The quadrupole moment Θ_xx of aniline from density matrices under an energy cap

Aniline, C₆H₇N, is the planar ring C(NH₂)–CH–CH–CH–CH–CH, numbered 1 to 6 in that order, with N7 on C1. The ring atoms lie on a circle in the yz plane, with z pointing from its centre to C1 and numbers increasing from +z towards +y, and outside bonds are radial (120° angles within substituents). Its bonds, and their symmetric copies, are C1–C2 = 1.41, C2–C3 = 1.39, C3–C4 = 1.40, C1–N7 = 1.38, N–H = 1.01 and C–H = 1.09 Å. Ĥ is the Coulomb Hamiltonian of 8 π electrons (42 more are frozen) in 7 orbitals: π₁² π₂² π₃² π₄² of Hartree–Fock (RHF) in cc-pVDZ, and the 3 virtual π combinations closest to the STO-3G space. Its rounded integrals define a finite-basis problem, not the continuum one. Energies are in mEh, with totals counted from E(RHF) = −285.754 Eh. The Fock levels are π₁ −527 (30% on N7), π₂ −437 (40% on N7), π₃ −332 (27% each on C2 and C6), π₄ −277 (29% on C4), π₅ 250 (27% each on C3 and C5), π₆ 265 (36% on C1) and π₇ 479 (19% on C1). Percentages are uncertified weights of orbitals on atoms and, below, of vectors in excitations i → a of the RHF determinant (only the largest are listed).

ψ is the lowest of 260 ¹A₁ states (in C₂v), and A is the quadrupole moment Θ_xx, ½Σq(3x² − r²) over all charges q, about the centre of nuclear charge (in ea₀²). Operators are projected on these states. Enclose ⟨A⟩ in ψ by semidefinite programs over the 365 elements of the one- and two-electron density matrices, given the electron number N, the spin S and an upper bound U on the energy. Bounds are rounded outwards. Widths are taken from the printed bounds; other table entries, intermediate steps and diagnostics use unrounded values.

The one-electron matrix of A has the rounded eigenvalues 0.02, 1.55, 1.7, 3.69, 4.07, 5.36, 8.66, and the nuclei and frozen electrons add −38.52. Filling the unrounded ones from either end with 4 pairs gives A₋ = −24.7 ≤ A ≤ A₊ = 5.1. Shell by shell, RHF gives −38.519 (nuclei and frozen electrons) + 2×3.167 (π₁) + 2×5.278 (π₂) + 2×2.249 (π₃) + 2×3.838 (π₄) ≈ −9.46. Every state has ⟨O†O⟩ ≥ 0 for O ~ aa (D), a†a† (Q) and a†a (G), and ⟨O†O + OO†⟩ ≥ 0 for aaa (T1) and a†aa (T2). For O ~ a†a that keep its spin and spatial symmetry, the eigenstate ψ also obeys 11 Brillouin equations ⟨[Ĥ, O]⟩ = 0 (B) and, being the lowest, stability, ⟨[O†, [Ĥ, O]]⟩ ≥ 0 (St). So ⟨A⟩ lies between the extremes of A over all density matrices that pass these tests and have ⟨Ĥ⟩ ≤ U; no gap is needed. With U = −63.51, from full CI, verified dual solutions give these intervals, whose widths are in units of 0.178, the distance from RHF's −9.456 to the uncertified true −9.278:
conditions | largest block | seconds | energy ≥ | ⟨A⟩ | width
D and occupations ≤ 2 | 18 | 0.49 | −2055 | [−24.7, 5.1] | 170
DQ | 18 | 0.66 | −275 | [−13.1, −4.0] | 51
DQG | 29 | 1.5 | −75 | [−10.4, −8.3] | 12
DQG + B | 29 | 1.4 | −75 | [−9.67, −8.91] | 4.3
DQG + T1 + T2 | 185 | 31 | −63.88 | [−9.46, −9.10] | 2.0
DQG + T1 + T2 + B | 185 | 34 | −63.88 | [−9.34, −9.22] | 0.67

B removes 64% of the DQG width. It cannot raise the energy bound, since the relaxed set is closed under orbital rotations. T1 and T2 take the distance from that bound to U from 11.49 to 0.37, for which a square-root law predicts a width of 2.1×√(0.37/11.49) ≈ 0.38; it is 0.36. Keeping occupations between 0 and 2, DQG + B gives [−9.74, −8.79] without D, [−10.2, −8.8] without Q and [−11.9, −4.8] without G.

On states of this N and S, with the squares O†O sorted by O's spin, the DQG certificates read, with rounded multipliers, A + 10.4 ⪰ 0.0505(U − Ĥ) + squares, whose mean in ψ includes 42% from singlet G, 27% from triplet G and 15% from singlet Q; and −8.3 − A ⪰ 0.0397(U − Ĥ) + squares, whose mean in ψ includes 42% from singlet G, 26% from triplet G and 14% from singlet D. DQG's extreme one-electron density matrices (uncertified) differ most in:
element | of A | at the minimum | in ψ | at the maximum
π₂–π₆ | 1.45 | −0.128 | −0.009 | 0.100
π₁–π₆ | 1.29 | −0.101 | −0.008 | 0.080
π₃–π₅ | 1.13 | −0.047 | 0.022 | 0.105
π₂–π₇ | 0.68 | −0.041 | 0.002 | 0.046
The minimum has |⟨[Ĥ, O]⟩| = 130 for the rotation of π₂ into π₆, and a violated doublet T2 condition, led by a†(π₃) a(π₂) a(π₅). The maximum has |⟨[Ĥ, O]⟩| = 120 for the rotation of π₂ into π₆, and a violated doublet T2 condition, led by a†(π₄) a(π₁) a(π₅).

Looser caps give these intervals, beside the extremes over genuine states under the same cap:
cap U | all ¹A₁ states (uncertified) | DQG | DQG + B | DQG + B + St
none | – | [−24.7, 5.1] | [−21.6, 1.1] | [−16.3, −3.5]
0 (RHF) | [−12.0, −7.2] | [−12.3, −7.0] | [−10.8, −8.2] | [−10.8, −8.3]
−59.8 (CISD) | [−9.9, −8.7] | [−10.5, −8.1] | [−9.75, −8.86] | [−9.75, −8.86]
−63.51 (full CI) | [−9.309, −9.247] | [−10.4, −8.3] | [−9.67, −8.91] | [−9.67, −8.92]

Under the RHF and CISD caps, DQG + B gives a narrower interval than perfect knowledge of which density matrices belong to states would. With no cap, B and St leave 43% of DQG's interval, and B alone 76%. The RHF value, −9.456, is first excluded by DQG + T1 + T2 + B, and that proves that correlation in this space raises ⟨A⟩ by 0.11 to 0.24 ea₀². ⟨A⟩ is negative, as DQ is the first to prove.